Ground-state phase diagram of the Ising model on the checkerboard lattice

The infinite checkerboard lattice consists of the integer points (x, y) with x + y odd, with metric R² = x² + y². Only symmetries that also keep the grid of points with x and y both even count. Each site has a spin σ = ±1, and H = Σ J σᵢσⱼ + Σ Y σᵢσⱼσₖσₗ, counting each pair once, with couplings labelled by symmetry class. Y acts on every image of the square (0,−1), (−1,0), (1,0), (0,1) (1/2 per site).

class | R² | example | pairs per site
1 | 2 | (1,0) to (0,1) | 2
2 | 4 | (−1,0) to (1,0) | 1

Bound the ground-state energy per site, E₀, for all real J₁, J₂ and Y.

With spatial averages C = ⟨σᵢσⱼ⟩ and U = ⟨σᵢσⱼσₖσₗ⟩, the energy per site is E = 2J₁C₁ + J₂C₂ + (1/2)YU. An inequality that holds in every state of a small cluster can be averaged over all the cluster's symmetry images. That makes it a linear constraint on these moments in any configuration, periodic or not. Below, a, b, c, … are the values on a cluster's sites, in order, and brackets give the classes of their pairs.

On the square a (0,−1), b (−1,0), c (1,0), d (0,1), add these lines, whose means follow the arrows:
  −(ad + bc) → −2C₂
  abcd → U
Over 2⁴ states the least sum is −1, so L₁ = 1 − 2C₂ + U ≥ 0.
On the square a (0,−1), b (−1,0), c (1,0), d (0,1) [ab, ac, bd, cd in class 1; ad, bc in 2; abcd in U], ⟨(1−a)(1+b)(1+c)(1−d) + (1+a)(1−b)(1−c)(1+d)⟩ = 2 − 8C₁ + 4C₂ + 2U, so L₂ = 1 − 4C₁ + 2C₂ + U ≥ 0.
On the sites of L₂, ⟨(1−a)(1−b)(1−c)(1−d) + (1+a)(1+b)(1+c)(1+d)⟩ = 2 + 8C₁ + 4C₂ + 2U, so L₃ = 1 + 4C₁ + 2C₂ + U ≥ 0.

These, with the obvious 1 − U ≥ 0, enclose a polytope with 4 vertices. As E is linear, its least value at a vertex bounds E₀ from below.

vertex | k with Lₖ = 0 | C₁ | C₂ | U | E
I | 1, 2 | 1 | 1 | 1 | (4J₁ + 2J₂ + Y)/2
II | 1, 3 | −1 | 1 | 1 | (2J₂ + Y − 4J₁)/2
III | 1, 2, 3 | 0 | 0 | −1 | −Y/2
IV | 2, 3 | 0 | −1 | 1 | (Y − 2J₂)/2

Periodic structures realize these:
I: σ = +1 everywhere.
II: σ = −1 only where x ≡ 1 mod 2 (2-site cell).
III: σ = −1 only at (0,1), with periods (2,2), (2,−2) (4-site √2×√2 cell).
IV: σ = −1 only where x + y ≡ 1 mod 4 (4-site √2×√2 cell).

As all 4 are realized, the bound is always exact. A realized vertex is a ground state wherever no adjacent vertex (in brackets) is lower:
I: J₁ ≤ 0 (II), 2J₁ + J₂ + Y ≤ 0 (III), J₁ + J₂ ≤ 0 (IV).
II: J₁ ≥ 0 (I), 2J₁ ≥ J₂ + Y (III), J₁ ≥ J₂ (IV).
III: 2J₁ + J₂ + Y ≥ 0 (I), J₂ + Y ≥ 2J₁ (II), Y ≥ J₂ (IV).
IV: J₁ + J₂ ≥ 0 (I), J₂ ≥ J₁ (II), J₂ ≥ Y (III).

The last table starts from the box in which each moment has its own range, and admits the Lₖ by cluster size. It counts the region's vertices and those that a structure realizes. The searches whose results were kept took 0.03 s, with candidate clusters and inequalities already listed.

inequalities | vertices | realized | relative volume
none | 8 | 2 | 6.00
up to 4 sites | 4 | 4 | 1.00